Band bottom of a rectangular array of antidots with plane group pm

A particle in the infinite continuum has H = −∇²/(4π²) + V. The cell is spanned by perpendicular vectors of lengths 1 and 1.25. With centres in fractional coordinates, V = 0.6 in squares of side 0.4 (parallel to the axes) centred at (1/4, 0.2) and (3/4, 0.2); V = 0.6 in a square of side 0.3 (parallel to the axes) centred at (1/2, 3/4); and V = 0 elsewhere. Bound its least energy E₀.

Bounds are rounded outwards (lower ones down, upper ones up), and each term in a sum's upper bound is rounded up. Percentage widths come from the printed numbers.

The squares fill f = 2×0.4²/1.25 ≈ 0.2560 and 0.3²/1.25 ≈ 0.07200 of the cell. So ⟨V⟩ ≈ 0.19680, its variance is σ² ≈ 0.07935, and 0 ≤ E₀ ≤ 0.1968. Wave vectors are listed in the reciprocal basis, so exp(2πi G·r) is periodic for integers G = (h, j), and |G|² = h² + 0.64j². The ground state is periodic, and every wave but the constant has kinetic energy t = |G|² ≥ 0.64. Temple's bound is ⟨V⟩ − σ²/(0.64 − ⟨V⟩) ≥ 0.017. Capping all those t at 0.64 lowers H to 0.64 + V minus 0.64 times the projector on the constant. So E is a lower bound if 0.64 + V − E is positive, with harmonic mean at least 0.64. At E = 0.1116 that mean is 1/(0.256/1.1284 + 0.072/1.1284 + 0.672/0.5284) ≈ 0.64002.

The Fourier coefficients are V(G) = Σ V f F S, where F is the product of sin x/x at x = π × side × each Cartesian component of G, and S is the mean of exp(−2πi G·r) over the centres. Let w sum |V(G)|² over a set of equivalent G, so that by Parseval the w total σ². Off the constant, H ≥ t, so by the Schur complement any E below 0.64 with Σ w/(t − E) ≤ ⟨V⟩ − E is a lower bound. Try E = 0.142, with F and w calculated from unrounded values:

G | count | t | F | S | w | w/(t − 0.142) ≤
(0, 1) | 2 | 0.64 | 0.840, 0.908 | 0.309 − 0.951i, i | 0.017112 | 0.03437
(1, 0) | 2 | 1 | 0.757, 0.858 | 0, −1 | 0.00275 | 0.00321
(1, 1) | 4 | 1.64 | 0.636, 0.779 | 0, −i | 0.004534 | 0.00303
(0, 2) | 2 | 2.56 | 0.450, 0.662 | −0.809 − 0.588i, −1 | 0.01759 | 0.00728
(1, 2) | 4 | 3.56 | 0.341, 0.568 | 0, 1 | 0.00241 | 0.00071
(2, 0) | 2 | 4 | 0.234, 0.505 | −1, 1 | 0.000399 | 0.00011
(2, 1) | 4 | 4.64 | 0.196, 0.458 | −0.309 + 0.951i, i | 0.009750 | 0.00217
(0, 3) | 2 | 5.76 | 0.042, 0.341 | −0.809 + 0.588i, −i | 0.000294 | 0.00006

The remaining 0.0245, or 31% of σ², has t ≥ 6.56 and adds at most 0.00382. The total, 0.05476, is under ⟨V⟩ − E ≥ 0.05479, so E₀ ≥ 0.142, which beats 0.1116.

Now keep all waves below t = Λ, and write [g] for a function's matrix in them. Schur's bound subtracts ([V²] − [V]²)/(Λ − E) from [V]. Capping the kinetic energy at Λ replaces [V] by [1/(Λ + V − E)]⁻¹ − Λ + E, since a positive g is at least [1/g]⁻¹. Either way, E is a lower bound if t plus that matrix has no eigenvalue below E.

waves | Λ | Ritz (upper) | Schur | capped | width/(⟨V⟩ − E₀) | time
1 | 0.640 | 0.197 | 0.059 | 0.111 | 224% | 3 ms
9 | 2.56 | 0.167 | 0.148 | 0.150 | 44% | 3 ms
23 | 6.56 | 0.1592 | 0.1562 | 0.1563 | 7.5% | 4 ms
71 | 18.6 | 0.15860 | 0.15794 | 0.15795 | 1.7% | 13 ms
199 | 51.6 | 0.15842 | 0.15828 | 0.15828 | 0.36% | 0.1 s
603 | 153 | 0.158380 | 0.158352 | 0.158352 | 0.073% | 2.0 s

So 0.158352 ≤ E₀ ≤ 0.158380. From 71 waves on, the width falls about as Λ^−1.5. The Ritz state has kinetic energy 0.033, and 14% and 6.7% of its weight in the two sets of squares, which fill 26% and 7.2%.

Second-order perturbation theory has Σw/t ≈ 0.02674 + 0.00275 + 0.00276 + 0.00687 + 0.00068 + 0.00010 + 0.00210 + 0.00005, plus at most 0.00374. Its energy, in [0.1510, 0.1548], is provably too low.

At other strengths:

V scaled by | ⟨V⟩ | capped, one wave | E₀ from 199 waves
−1 | −0.1968 | −0.3355 | [−0.24256, −0.24236]
0.25 | 0.0492 | 0.0421 | [0.04656, 0.04658]
1 | 0.1968 | 0.1116 | [0.15828, 0.15842]
4 | 0.7872 | 0.1759 | [0.3732, 0.3744]